Cutting a square antiprism into fragments: lower bounds in the attractive Hubbard model

The eight sites have one orbital each, and the 16 bonds are 1–2–…–8, 1–3, 1–7, 1–8, 2–4, 2–8, 3–5, 4–6, 5–7 and 6–8. The Hamiltonian is H = −t Σ hᵢⱼ + U Σ nᵢ↑nᵢ↓, where hᵢⱼ = Σσ (c†ᵢσ cⱼσ + h.c.) hops along a bond. Here t = −1 and U = −6, so energies are in units of |t|.

We bound E₀, the lowest energy of this finite lattice model with six electrons, using interacting pieces of at most five sites.

Bounds are rounded outwards (lower ones down, upper ones up, after a tiny safety margin that can shift even round values). Gaps and percentages come from the printed numbers.

From above, the best determinant found gives −21.032 and a Lanczos vector of spin 0 over 3136 determinants gives E₀ ≤ −22.550, with a hopping energy of −7.78. For a lower bound, put xᵢ = nᵢ − 1 and qᵢ = xᵢ²/2. Since Σxᵢ = −2, the on-site terms equal −6Σqᵢ + 6, and any multiple μ(Σxᵢ + 2) can be subtracted. If H is cut into pieces, E₀ is at least the sum of their lowest eigenvalues, each taken over all electron numbers N and spins S (Anderson's bound).

Start with the bonds. Each term is shared equally among those of the 16 pieces that contain it. Here μ = −3, which leaves a constant of 12. Like pieces share a row.

piece | how many | N, S | energy ≥
h₁₂ − (3/2)(q₁ + q₂) + (3/4)(x₁ + x₂) | 16 | 0, 0 | −3.001

So E₀ ≥ 12 − 16×3.001 = −36.016.

The next table tunes the shares, then adds a free-electron piece that spans the whole graph (its minimum is −Σ|one-electron levels|), and then lets overlapping pieces trade terms Sᵢ·Sⱼ, xᵢxⱼ and longer hops that cancel in the sum. Each entry has its own tuned μ.

pieces | how many | sites in each | equal | tuned | free piece | trades | gap/hopping energy | seconds
bonds | 16 | 2 | −34.64 | −34.64 | −27.14 | −27.14 | 59% | 0.3
stars (a site and its neighbours) | 8 | 5 | −25.04 | −24.02 | −24.02 | −23.59 | 13% | 0.8
connected triples | 32 | 3 | −30.99 | −25.90 | −25.74 | −25.58 | 39% | 0.5
triangles and squares | 10 | 3–4 | −26.39 | −25.73 | −25.56 | −25.39 | 37% | 0.5
connected sets of four | 58 | 4 | −28.95 | −24.72 | −24.71 | −24.30 | 22% | 2.5
fused triangles and squares (joined in pairs where they share a bond) | 16 | 4–5 | −25.70 | −24.53 | −24.53 | −24.13 | 20% | 0.9

For the stars, the three steps remove 41%, 0% and 17% of the equal shares' gap.

Here is a whole certificate on the stars, with the shares from the column “trades” rounded. Here μ = −0.88, which leaves a constant of 7.76. Copies are images under the symmetries of H. A piece's slack is its mean in the symmetry-averaged trial state less its bound.

piece | copies | N, S | energy ≥ | slack
0.11(h₁₂ + h₄₅) + 0.34(h₁₃ + h₂₃ + h₃₄ + h₃₅) + 0.07(h₁₄ + h₂₅) + 0.08h₁₅ + 0.3h₂₄ − 0.07(q₁ + q₅) − 0.36(q₂ + q₄) − 5.14q₃ + 0.09(x₁ + x₅) + 0.1(x₂ + x₄) + 0.3x₃ − 0.01(x₁x₂ + x₄x₅) + 0.02(x₁x₃ + x₃x₅) + 0.01(x₂x₃ + x₃x₄) − 0.04x₂x₄ − 0.33(S₁·S₂ + S₄·S₅) + 0.71(S₁·S₃ + S₃·S₅) + 0.33(S₂·S₃ + S₃·S₄) − 1.42S₂·S₄ | 8 | 3, 1/2 | −3.731 | 0.089
0.1(h₁₂ + h₁₈ + h₂₃ + h₃₄ + h₄₅ + h₅₆ + h₆₇ + h₇₈) + 0.02(h₁₃ + h₁₇ + h₂₄ + h₂₈ + h₃₅ + h₄₆ + h₅₇ + h₆₈) − 0.14(h₁₄ + h₁₆ + h₂₅ + h₂₇ + h₃₆ + h₃₈ + h₄₇ + h₅₈) − 0.16(h₁₅ + h₂₆ + h₃₇ + h₄₈) + 0.2(x₁ + x₂ + x₃ + x₄ + x₅ + x₆ + x₇ + x₈) | 1 | free | −1.601 | 0.428

So E₀ ≥ 7.76 − 8×3.731 − 1.601 = −23.689. The slacks of all copies add up to 1.140, which is this certificate's gap up to rounding, and 62% of that lies in the piece on {1, 2, 3, 4, 5} and its images. The best entry in the table of all the cuts gives −23.59 ≤ E₀ ≤ −22.550.